Four particles with a linear potential: the lowest level of each permutation symmetry

Four particles of equal mass move in the three-dimensional continuum at zero total momentum, with H = Σpᵢ²/2m + Σv(rᵢⱼ) over 6 pairs and v(r) = r. Units are ħ = m = 1. Functions of their positions are sorted by Young diagrams, from the symmetric [4] to the antisymmetric [1,1,1,1]. Bound the bottom E of the spectrum for each diagram. Which orderings follow?

Bounds and ranges are rounded outwards (lower ends down, upper ends up). Gaps come from the printed numbers.

Pairs. At zero total momentum H is the sum over pairs of ap² + v with a = 2/4 (Hall–Post), so an even pair is above that operator's lowest even level, and an odd pair above its lowest odd one. These are at least 1.855 and 2.667. On average, even pairs outnumber odd ones by the diagram's content, Σ(column − row).
Stars. H is also half the sum, over each choice of a central particle, of the others moving independently around it in ap² + v with a = 1/3 (Lévy-Leblond). They must fill its levels as if each column of the diagram were one kind of fermion. Let Fₙ be the sum of the lowest n states; labels such as 1p count the levels within a partial wave. A column of length n then contributes [(4 − n)Fₙ + nFₙ₋₁]/2. The lowest states are at or above 1.621 (1s) and 2.330 (1p ×3).
diagram | content | even, odd pairs | pairs: E ≥
[4] | 6 | 6, 0 | 11.13
[3,1] | 2 | 4, 2 | 12.75
[2,2] | 0 | 3, 3 | 13.56
[2,1,1] | −2 | 2, 4 | 14.37
[1,1,1,1] | −6 | 0, 6 | 16.00
Stars beat pairs for none of these; for [1,1,1,1] they give 2 F₃ ≥ 12.56.

Upper bounds come from one determinant for each column, a product that has exactly that symmetry because the columns fill nested sets of oscillator orbitals, the lowest being exp(−r²/2s), filled in the order x, y, z, xx, xy, xz, yy, …. With Q quanta, their internal kinetic energy is (Q + 4.5)/2s, and their potential energy is a sum of Talmi integrals Iₖ, the means of v in the densities r²ᵏ exp(−r²/2s). As v is concave in r², any tangent α + λr² lies above it, and that solvable problem bounds E from the same side (envelope theory). The gap to the best lower bound is relative to the trial state's kinetic energy.
diagram | Q | ⟨V⟩ | s | E ≤ | envelope: E ≤ | gap
[4] | 0 | 6I₀ | 0.604 | 11.17 | 11.80 | 1.1%
[3,1] | 1 | 4I₀ + 2I₁ | 0.644 | 12.81 | 13.49 | 1.4%
[2,2] | 2 | (11/4)I₀ + (5/2)I₁ + (3/4)I₂ | 0.679 | 14.37 | 15.07 | 17%
[2,1,1] | 2 | 2I₀ + 4I₁ | 0.676 | 14.43 | 15.07 | 1.2%
[1,1,1,1] | 3 | 6I₁ | 0.701 | 16.04 | 16.58 | 0.75%

What follows. The bounds order 9 of the 10 pairs of diagrams, through chains of these steps: [4] is below [3,1]; [3,1] is below [2,2] and [2,1,1]; [2,2] and [2,1,1] are below [1,1,1,1]. The step from [4] to [3,1] costs between 1.58 and 1.68.